Boundary terms in a cluster bound for the extended Hubbard model of poly(m-phenylene ketone)

An infinite chain of C7H4O units is modelled by one π orbital on each of the sites A, B, C, D, E, F, G (carbon); L (carbonyl oxygen). Each cell's bonds, with the far end's cell offset in brackets, are of five types:
  α: G–L, with t = 2.6
  β: A–B, B–C, with t = 2.4
  γ: A–F, C–D, with t = 2.4
  δ: D–E, E–F, with t = 2.4
  ζ: C–G, G–A(1), with t = 2.2
Coordination numbers are 3 for A, C and G, 2 for B, D, E and F, and 1 for L.

  H = Σ_bonds [−t T_ij + V q_i q_j] + Σ_sites [(U/2) q_i² + ε q_i],

with T_ij = Σ_σ (c†_iσ c_jσ + h.c.) and q_i = n_i − 1. Here V = 2 and U = 8; ε = 0 on A, B, C, D, E, F and G; ε = −2.4 on L. Energies are in eV. There is n = 1 electron per site, and e is the ground-state energy per site.

Take the clusters I = C0 D0 E0 F0 G0 L0 and II = A0 B0 C0 D0 G0 L0, with sites numbered 1 to 6 in that order. Sites are named by position, so B1 is site B of cell 1. Which equalities between the means of equivalent operators raise their lower bound on e most, starting from equal weights?

Bounds are rounded outwards (lower ones down, upper ones up). Gaps and percentages come from the printed numbers.

Averaging a ground state over the lattice's symmetries keeps its energy and gives equivalent terms equal means. The equivalent sites are A ~ C and D ~ F. So if a cluster operator h has the same total coefficient, for each type of term, as one cell of H − μ Σ q_i, then 8e = ⟨h⟩, which is at least the lowest level λ of h over all sectors of particle number and Sᶻ. Each bound has its own best μ, and a cluster's means refer to a mixture of the lowest states of h with the right density. Cluster I has the bonds α 56, γ 12, δ 23 34, ζ 15. Cluster II has the bonds α 56, β 12 23, γ 34, ζ 35. Equal weights on all their symmetric copies give
  h on I = −1.3 T_56 − 2.4(T_12 + T_23 + T_34) − 2.2 T_15 + (8/3)(q_1² + q_2² + q_4²) + 4 q_3² + 2(q_5² + q_6²) + q_5 q_6 + 2(q_1 q_2 + q_1 q_5 + q_2 q_3 + q_3 q_4) − 1.2 q_6 − μ[0.5(q_5 + q_6) + (2/3)(q_1 + q_2 + q_4) + q_3],
  h on II = −1.3 T_56 − 2.4(T_12 + T_23 + T_34) − 2.2 T_35 + (8/3)(q_1² + q_3² + q_4²) + 4 q_2² + 2(q_5² + q_6²) + q_5 q_6 + 2(q_1 q_2 + q_2 q_3 + q_3 q_4 + q_3 q_5) − 1.2 q_6 − μ[0.5(q_5 + q_6) + (2/3)(q_1 + q_3 + q_4) + q_2],
and, adding the two λ, e ≥ −2.4997 at μ ≈ 0.81. The largest sector has 400 states. Some of the means that should agree are (uncertified)
  q_1² in I 0.399, q_1² in II 0.297, q_3² in II 0.414;
  q_2² in I 0.372, q_4² in I 0.294, q_4² in II 0.318;
  q_5² in I 0.377, q_5² in II 0.361;
  T_56 in I 1.445, T_56 in II 1.538;
  q_5 q_6 in I −0.223, q_5 q_6 in II −0.241;
  T_12 in I 1.457, T_34 in II 1.534;
  T_23 in I 0.863, T_34 in I 1.616;
  q_2 q_3 in I −0.110, q_3 q_4 in I −0.243;
  T_15 in I 1.080, T_35 in II 0.907;
  q_1 q_5 in I −0.164, q_3 q_5 in II −0.128;
  q_1 in I 0.027, q_1 in II −0.020, q_3 in II 0.015;
  T_12 in II 1.702, T_23 in II 0.679;
  q_1 q_2 in II −0.261, q_2 q_3 in II −0.081.

Upper bounds come from trial states. Uncorrelated sites, filled at random so as to minimize just the on-site terms, have energy 0. A Hartree–Fock state (local spins up to 0.27, hardly any net spin) gives e ≤ −1.7550. Matrix-product states of bond dimension 16, 40 and 100 give e ≤ −1.9696, −2.0027 and −2.0048. A gap is the distance from a lower bound to −2.0048, relative to the energy 2.0048 gained over the uncorrelated sites.

If operators O₁ and O₂ are equivalent in the lattice, a multiple of O₁ − O₂ may be added to h, and the best one forces ⟨O₁⟩ = ⟨O₂⟩. We write S_i for the spin at i, Y_ij = Σ_σ (c†_iσ c_jσ + h.c.)(n_i,−σ − n_j,−σ)² and S_ij = ½ c†_i σ c_j + h.c. (σ being the Pauli matrices). For the five types of operator whose means disagree most, among simple ones on up to three orbitals, imposing just the most violated relation gives
  Y_12 in II − Y_23 in II, with mean 1.177: e ≥ −2.4172;
  T_12 in II − T_23 in II, with mean 1.023: e ≥ −2.4264;
  Y_34 in I − Y_23 in I, with mean 0.879: e ≥ −2.4677;
  T_34 in I − T_23 in I, with mean 0.753: e ≥ −2.4707;
  q_3² T_12 in II − q_1² T_23 in II, with mean 0.484: e ≥ −2.4214.
Each step below makes such trials and keeps the best, reoptimizing all coefficients. An arrow is a translation, and ~ another symmetry.
step | O₁ | O₂ | their sites | ⟨O₁⟩, ⟨O₂⟩ before | both after | lower bound | its rise as a share of the starting gap
1 | Y_12 in II | Y_23 in II | A0 B0 ~ B0 C0 | 1.609, 0.432 | 0.993 | −2.4172 | 17%
2 | q_2² T_34 in I | q_4² T_23 in I | D0 E0 F0 ~ F0 D0 E0 | 0.581, 0.243 | 0.436 | −2.3821 | 7.1%
3 | Y_34 in I | Y_23 in I | E0 F0 ~ D0 E0 | 1.375, 0.718 | 1.049 | −2.3625 | 4.0%
4 | q_3² T_12 in II | q_1² T_23 in II | C0 A0 B0 ~ A0 B0 C0 | 0.506, 0.195 | 0.449 | −2.3173 | 9.1%
5 | T_15 in I | T_35 in II | C0 G0 → C0 G0 | 1.295, 0.712 | 0.939 | −2.2894 | 5.6%
6 | Y_12 in I | Y_34 in II | C0 D0 → C0 D0 | 0.973, 0.737 | 0.881 | −2.2787 | 2.2%
7 | q_3² T_56 in II | q_1² T_56 in I | C0 G0 L0 → C0 G0 L0 | 0.585, 0.446 | 0.537 | −2.2744 | 0.9%
8 | q_2² T_56 in I | q_4² T_56 in II | D0 G0 L0 → D0 G0 L0 | 0.559, 0.354 | 0.505 | −2.2632 | 2.3%
9 | S_2·S_3 in II | S_1·S_2 in II | B0 C0 ~ A0 B0 | −0.221, −0.341 | −0.247 | −2.2546 | 1.7%
10 | S_6·S_45 in II | S_6·S_25 in I | L0 D0 G0 → L0 D0 G0 | 0.283, 0.180 | 0.212 | −2.2519 | 0.5%
11 | S_1·S_4 in I | S_1·S_4 in II | C0 F0 ~ A0 D0 | −0.228, −0.303 | −0.229 | −2.2502 | 0.3%
12 | Y_26 in I | Y_46 in II | D0 L0 → D0 L0 | −0.221, −0.343 | −0.254 | −2.2482 | 0.4%

At step 4 the largest mismatch, 0.545 between T_15 in I and T_35 in II, would have gained 0.0239, against 0.0452 for the one kept. Steps 1, 2, 3, 4, 6, 7, 8, 9, 10, 11 and 12 bring in operators that h did not contain. Rounded to three decimals, the final certificate, at μ = −0.009, adds to h
  0.995(Y_12 in II − Y_23 in II) + 0.964(q_2² T_34 in I − q_4² T_23 in I) + 0.47(Y_34 in I − Y_23 in I) + 1.625(q_3² T_12 in II − q_1² T_23 in II) + 1.238(T_15 in I − T_35 in II) + 0.831(Y_12 in I − Y_34 in II) + 0.896(q_3² T_56 in II − q_1² T_56 in I) + 0.803(q_2² T_56 in I − q_4² T_56 in II) + 0.82(S_2·S_3 in II − S_1·S_2 in II) + 0.479(S_6·S_45 in II − S_6·S_25 in I) + 0.389(S_1·S_4 in I − S_1·S_4 in II) + 0.272(Y_26 in I − Y_46 in II).
With 0, 1, 2, … electrons the lowest levels are about 26.16, 14.70, 5.68, −0.56, −4.98, −6.73, −7.896, −7.20, −5.86, −2.39, 3.32, 12.36, 23.84 on I; 26.16, 12.55, −0.0006, −5.10, −8.54, −9.95, −10.089, −10.088, −8.85, −6.43, −2.34, 10.21, 23.84 on II. The proved minima give e ≥ [−7.8963 − 10.0889]/8 ≥ −2.2482.

Optimizing the weights of H's terms imposes 22 relations and gives −2.2445. Whole families, with P_ij = c†_i↑ c†_i↓ c_j↓ c_j↑ + h.c., X_ij = Σ_σ (c†_iσ c_jσ + h.c.)(n_i,−σ − ½) and R_kij = c†_k↑ c†_k↓ (c_i↓ c_j↑ + c_j↓ c_i↑) + h.c., add to that:
family | more relations | lower bound | share of that gap closed
+ S_i·S_j | 9 | −2.2315 | 5.4%
+ q_k² S_i·S_j | 14 | −2.2333 | 4.7%
+ Y_ij | 9 | −2.2350 | 4.0%
+ R_kij | 14 | −2.2358 | 3.6%
+ S_k·S_ij | 14 | −2.2361 | 3.5%
+ T_ij | 4 | −2.2365 | 3.3%
+ q_i q_j | 4 | −2.2370 | 3.1%
+ X_ij | 20 | −2.2376 | 2.9%
+ q_k² T_ij | 14 | −2.2379 | 2.8%
+ q_k T_ij | 14 | −2.2385 | 2.5%
+ P_ij | 9 | −2.2391 | 2.3%
+ q_k S_i·S_j | 14 | −2.2429 | 0.7%
+ q_i q_j² | 20 | −2.2431 | 0.6%
+ q_i² q_j² | 9 | −2.2432 | 0.5%
+ q_k q_i q_j | 4 | −2.2442 | 0.1%
+ the families on up to two orbitals together | 84 | −2.2236 | 8.7%
The first eight families' largest mismatches at the optimized weights are S_2·S_3 in II −0.232 against S_1·S_2 in II −0.276; q_2² S_1·S_6 in I 0.011 against q_4² S_3·S_6 in II −0.009; Y_26 in I −0.173 against Y_46 in II −0.347; R_216 in I −0.054 against R_436 in II −0.150; S_6·S_45 in II 0.273 against S_6·S_25 in I 0.163; T_26 in I −0.315 against T_46 in II −0.564; q_2 q_6 in I −0.012 against q_4 q_6 in II −0.045; X_16 in I 0.093 against X_36 in II 0.033.
The last row took 27 s from a warm start, and the twelve chosen relations reach 91% of its gain over their starting point.

The gap 0.2188 of the best bound splits among the terms of H by the difference of their uncertified means:
term | coefficient per site | mean in the bound | in the best trial state | part of the gap
q_i² on A and C | 1 | 0.373 | 0.352 | −0.021
q_i² on B | 0.5 | 0.335 | 0.326 | −0.005
q_i² on D and F | 1 | 0.335 | 0.326 | −0.009
q_i² on E | 0.5 | 0.349 | 0.326 | −0.012
q_i² on L | 0.5 | 0.305 | 0.312 | 0.004
T_ij on α bonds | −0.325 | 1.606 | 1.593 | 0.004
T_ij on β bonds | −0.6 | 1.202 | 1.172 | 0.018
q_i q_j on β bonds | 0.5 | −0.160 | −0.148 | 0.006
T_ij on γ bonds | −0.6 | 1.205 | 1.154 | 0.031
q_i q_j on γ bonds | 0.5 | −0.160 | −0.145 | 0.008
T_ij on δ bonds | −0.6 | 1.309 | 1.218 | 0.055
q_i q_j on δ bonds | 0.5 | −0.179 | −0.155 | 0.012
T_ij on ζ bonds | −0.55 | 0.787 | 0.585 | 0.111
q_i q_j on ζ bonds | 0.5 | −0.099 | −0.063 | 0.018
Three smaller terms, not listed, make up −0.001.

Result: −2.2236 ≤ e ≤ −2.0048 eV, a gap of 11%. The lower bound comes from adding the families on up to two orbitals together, by a separate certificate that is not shown. The best mean-field energy found, −1.7550, is too high by 0.2498 to 0.4686.